Ground-state bootstrap of a Kerr oscillator and one linear mode with one- and three-photon driving

Bosonic modes a and b have, with no cut-off on the number of quanta,
  H = a†²a² − 0.25(a†³ + a³) + b†b − (b† + b) + 0.5(a†b + b†a).
Bound its lowest eigenvalue E₀ on both sides.

Bounds, including derived ones, are rounded outwards (lower ones down, upper ones up). Widths and growth factors come from the printed numbers, and keep two significant digits.

Means are taken in a ground state, averaged over complex conjugation, so they are real. The equations of motion are
  [a, H] = 2a†a² − 0.75a†² + 0.5b
  [b, H] = 0.5a + b − 1
Stationarity, ⟨[O, H]⟩ = 0, gives
  O = a: 2⟨a†a²⟩ − 0.75⟨a²⟩ + 0.5⟨b⟩ = 0
  O = b: 0.5⟨a⟩ + ⟨b⟩ − 1 = 0
  O = a²: 4⟨a†a³⟩ − 1.5⟨a†a²⟩ + 2⟨a²⟩ + ⟨ab⟩ − 1.5⟨a⟩ = 0
  O = a†b: −2⟨a†b†a²⟩ + 0.75⟨a²b⟩ + 0.5⟨a†a⟩ + ⟨b†a⟩ − 0.5⟨b†b⟩ − ⟨a⟩ = 0
  O = ab: 2⟨a†a²b⟩ − 0.75⟨b†a²⟩ + 0.5⟨a²⟩ + ⟨ab⟩ + 0.5⟨b²⟩ − ⟨a⟩ = 0
No operator lowers the ground energy, so ⟨O†[H, O]⟩ ≥ 0:
  O = a: −2⟨a†²a²⟩ + 0.75⟨a³⟩ − 0.5⟨b†a⟩ ≥ 0
  O = a†: 2⟨a†²a²⟩ − 0.75⟨a³⟩ + 4⟨a†a⟩ + 0.5⟨b†a⟩ ≥ 0
  O = b: −0.5⟨b†a⟩ − ⟨b†b⟩ + ⟨b⟩ ≥ 0
  O = b†: 0.5⟨b†a⟩ + ⟨b†b⟩ − ⟨b⟩ + 1 ≥ 0
  O = a†a: 2.25⟨a³⟩ − 0.5⟨b†a⟩ ≥ 0
  O = a†b: 2⟨a†²b†a²b⟩ − 0.75⟨b†a³b⟩ − 0.5⟨a†b†a²⟩ + 3⟨a†b†ab⟩ + 0.5⟨b†²ab⟩ + ⟨a†ab⟩ − 0.5⟨b†a⟩ − ⟨b†b⟩ + ⟨b⟩ ≥ 0

For a short certificate, H equals −1.96 + v†Gv, where the positive pivots of G's Gaussian elimination show that it is a sum of squares:
  v = (a², b, a†a, b†, a, a†, 1), G = [0.746, 0, 0, 0, 0.283, −0.25, 0.047; 0, 0.9817, −0.066, 0, 0.505, 0.0603, −0.862; 0, −0.066, 0.254, 0.066, −0.2614, −0.0216, −0.461; 0, 0, 0.066, 0.0183, −0.0603, −0.005, −0.138; 0.283, 0.505, −0.2614, −0.0603, 0.5783, −0.047, 0.052; −0.25, 0.0603, −0.0216, −0.005, −0.047, 0.0897, −0.0304; 0.047, −0.862, −0.461, −0.138, 0.052, −0.0304, 1.852], pivots ≈ 0.75, 0.98, 0.25, 8.5×10⁻⁴, 0.0038, 6.8×10⁻⁴, 0.0066
So E₀ ≥ −1.96.

By themselves, squares O†O with O above weight 2 add nothing, since their leading terms can't cancel. They count in the rows that impose both ⟨O†O⟩ ≥ 0 and ⟨O†[H, O]⟩ ≥ 0. The weights are 1 for a and 2 for b. The table has the least and greatest ⟨H⟩ that the constraints allow, for all O up to a weight, from exactly checked semidefinite duals. The width between them is relative to 0.351, the best upper bound's gain over the best coherent state, whose energy is about −1.506.

constraints | free moments | lower | upper | width | seconds
squares only | 16 | −1.903 | none | — | 0.01
both, weight 2 | 14 | −1.903 | −1.115 | 2.2 | 0.03
both, weight 3 | 33 | −1.8627 | −1.733 | 0.37 | 0.3
both, weight 4 | 60 | −1.8565312 | −1.8565196 | 3.3×10⁻⁵ | 0.5
both, weight 5 | 102 | −1.856529479 | −1.856529471 | 2.3×10⁻⁸ | 4

A trial state with 30 oscillator states a mode gives E₀ ≤ −1.856529476. With constraints left out at weight 4, each bound's distance from the opposite end of the best interval, [−1.856529479, −1.856529476], grows by the factor in brackets:

restriction | lower | upper
O above weight 2 only annihilates | −1.891 (×20000) | −1.499 (×36000)
O above weight 2 has at most one creation operator | −1.85725 (×420) | −1.85582 (×72)
no O above weight 2 mixes modes | −1.8582 (×970) | −1.843 (×1400)
⟨O†O⟩ only to weight 3 | −1.85715 (×360) | −1.8535 (×310)

With ⟨H⟩ at most the trial state's energy, the constraints bound other means, beside uncertified values.

mean of | certified at weight 4 | an optimum with squares only
a†a | [0.81286, 0.81287] | 0.93
b†b | [1.85556, 1.85558] | 1.88
a†²a² | [0.26053, 0.26054] | 0.32
a† + a | [−1.41712, −1.41711] | −1.39
a†² + a² | [0.12474, 0.12476] | 0.055
a†b + b†a | [−2.07925, −2.07923] | −2.21
a†b† + ab | [−1.70649, −1.70647] | −1.68
a†b†ab | [1.32579, 1.32581] | not fixed

The best coherent state, rounded to a = −0.5 − 0.5i and b = 1.3 + 0.2i, gives E₀ ≤ −1.495. The ratio ⟨a†²a²⟩/⟨a†a⟩² is in [0.3942, 0.3944], so the number distribution is narrower than Poisson's. The variance of a + a† is in [0.7422, 0.7423], below the vacuum's 1. The covariance of a†a and b†b is negative, in [−0.18256, −0.18250].